A ground-state bootstrap for a spin-½ chain with YXY, XZ and X terms

Each site n ∈ ℤ has a spin ½, with Pauli matrices Xₙ, Yₙ, Zₙ, and

H = Σₙ [−YₙXₙ₊₁Yₙ₊₂ + XₙZₙ₊₁ + 0.5 Xₙ].

Without a trial state, bound ⟨Xₙ⟩ and the energy per site, e, in every translation-invariant ground state.

Bounds are rounded outwards (lower ones down, upper ones up). Widths and percentages come from the printed bounds.

A ground state is stationary and no local operator A can lower its energy, so ⟨[H, A]⟩ = 0 and ⟨A†[H, A]⟩ ≥ 0. Here

[H, Xₙ] = 2i(Xₙ₋₁Yₙ + Yₙ₋₂Xₙ₋₁Zₙ + ZₙXₙ₊₁Yₙ₊₂),
[H, Yₙ] = 2i(0.5Zₙ − Xₙ₋₁Xₙ + ZₙZₙ₊₁ − Yₙ₋₁ZₙYₙ₊₁),
[H, Zₙ] = 2i(−0.5Yₙ − YₙZₙ₊₁ − Yₙ₋₂Xₙ₋₁Xₙ + Yₙ₋₁YₙYₙ₊₁ − XₙXₙ₊₁Yₙ₊₂).

A semidefinite program over locally translation-invariant density matrices on four spins gives only ⟨Xₙ⟩ ≥ −1. Each line adds one equation, or the real part of one inequality, rescaled and with its strings translated to the origin. It was picked for its gain and brevity, from up to 12 violated ones tried at that step. Its value at the previous optimum and the program's new bound follow.
- A = Y₁X₂: ⟨Z₁X₂ − 2X₁X₂X₃ + 2Y₁Z₂X₃Y₄⟩ = 0 (was 2.00), and now ⟨Xₙ⟩ ≥ −0.799.
- A = Y₁Y₂Y₃: ⟨2Z₁ − Y₁Y₂Z₃ − Y₁Z₂Y₃ − Z₁Y₂Y₃ + 2Y₁Z₂Y₄ + 2Y₁Z₃Y₄ + 2X₁X₂Y₃Y₄ − 2Y₁Y₂Z₃Z₄⟩ = 0 (was 1.39), and now ⟨Xₙ⟩ ≥ −0.773.
- A = X₁Y₂: ⟨2X₁ − X₁Z₂ − 2X₁Y₂Y₃ − 2X₁Z₂Z₃ − 2Y₁X₂Z₃Y₄⟩ = 0 (was −1.86), and now ⟨Xₙ⟩ ≥ −0.687.
- A = Z₁Y₂: ⟨Y₁Y₂ + Z₁Z₂ + 2Z₁Z₂Z₃ − 2Y₁X₂X₃Y₄⟩ = 0 (was 0.79), and now ⟨Xₙ⟩ ≥ −0.681.

Starting afresh from ⟨Xₙ⟩ ≤ 1:
- A = Y₁ + iY₁Y₂ − iZ₁Z₂: ⟨9X₁ + 3Z₁ + 2X₁X₂ + 12X₁Z₂ + 2Z₁Z₂ + 4X₁Z₃ − 10Y₁X₂Y₃ − 2Y₁Z₂Y₃⟩ ≤ −4 (was 11.00), and now ⟨Xₙ⟩ ≤ 0.752.
- A = X₁Y₂: ⟨2X₁ − X₁Z₂ − 2X₁Y₂Y₃ − 2X₁Z₂Z₃ − 2Y₁X₂Z₃Y₄⟩ = 0 (was 0.87), and now ⟨Xₙ⟩ ≤ 0.650.
- A = 2Y₁ − iZ₁X₂ − 2iZ₁Z₂: ⟨17X₁ + 6Z₁ + 4X₁X₂ + 32X₁Z₂ − 4Z₁Z₂ − 30Y₁X₂Y₃ − 4Y₁Z₂Y₃⟩ ≤ −16 (was −13.68), and now ⟨Xₙ⟩ ≤ 0.640.
- A = Z₁Y₂: ⟨Y₁Y₂ + Z₁Z₂ + 2Z₁Z₂Z₃ − 2Y₁X₂X₃Y₄⟩ = 0 (was 0.18), and now ⟨Xₙ⟩ ≤ 0.638.

Starting afresh from e ≤ 1.347:
- A = Z₁ + iY₁Z₂ + Z₁Z₂: ⟨9X₁ + 6Z₁ + 2X₁X₂ + 14X₁Z₂ + 4X₁X₂Z₃ − 14Y₁X₂Y₃ + 4Z₁Y₂Y₃ − 4X₁Y₂X₃Y₄ − 4Y₁X₂Y₃Z₄⟩ ≤ −6 (was 26.28), and now e ≤ 0.207.
- A = 2X₂ − X₁X₂ − 2iX₁Y₂: ⟨X₁ + 2Z₁ − 9X₁Z₂ − 2Y₁Y₃ + 2X₁Z₂Z₃ + 8Y₁X₂Y₃ − 2X₁Y₂X₃Y₄ − 2Y₁X₂Y₃Z₄⟩ ≥ 4 (was −7.00), and now e ≤ −0.108.
- A = Y₁X₂ − iZ₁X₂ + Z₁Y₂: ⟨2X₁ − Z₁ + X₁Z₂ − 6Y₁X₂Y₃ − 2X₁Y₂X₃Y₄ + 2Y₁X₂Y₃Z₄⟩ ≤ −1 (was 2.55), and now e ≤ −0.184.

The state may be averaged over complex conjugation and over the Pauli strings that commute with H, which settles many equations. With the remaining ones that fit the window (for single strings A within it), and the inequalities of all A on k adjacent spins, the bounds are as follows. Widths are those of e, relative to the estimate |e| ≈ 1.23862 from the trial state below.

spins | k | equations | ⟨Xₙ⟩ | e | width / |e| | time
3 | 1 | 1 | −0.836 to 0.701 | −1.488 to 0.001 | 120% | 0.07 s
4 | 2 | 6 | −0.649 to 0.584 | −1.347 to −0.471 | 71% | 0.1 s
5 | 3 | 28 | −0.597 to 0.113 | −1.283 to −0.843 | 36% | 1 s
6 | 3 | 120 | −0.574 to 0.051 | −1.260 to −0.873 | 31% | 21 s

A matrix-product state of bond dimension 32 has ⟨Xₙ⟩ = −0.3288 and proves e ≤ −1.23862. On five spins:

conditions | ⟨Xₙ⟩
equations only | −0.610 to 0.610
equations, k = 1 | −0.610 to 0.548
equations, k = 2 | −0.607 to 0.431
equations, k = 3 | −0.597 to 0.113
e ≤ −1.23862 only | −0.641 to −0.149
equations, k = 3, e ≤ −1.23862 | −0.528 to −0.220

The interval from commutators, of width 0.710, is 1.4 times wider than the one from the trial energy, of width 0.492. On five spins positivity alone gives e ≥ −1.283, and commutators add nothing to these digits. Without a trial state, the best bounds are −0.574 ≤ ⟨Xₙ⟩ ≤ 0.051 and −1.260 ≤ e ≤ −0.873. They come from the first table's row for six spins. The programs' certificates are not printed.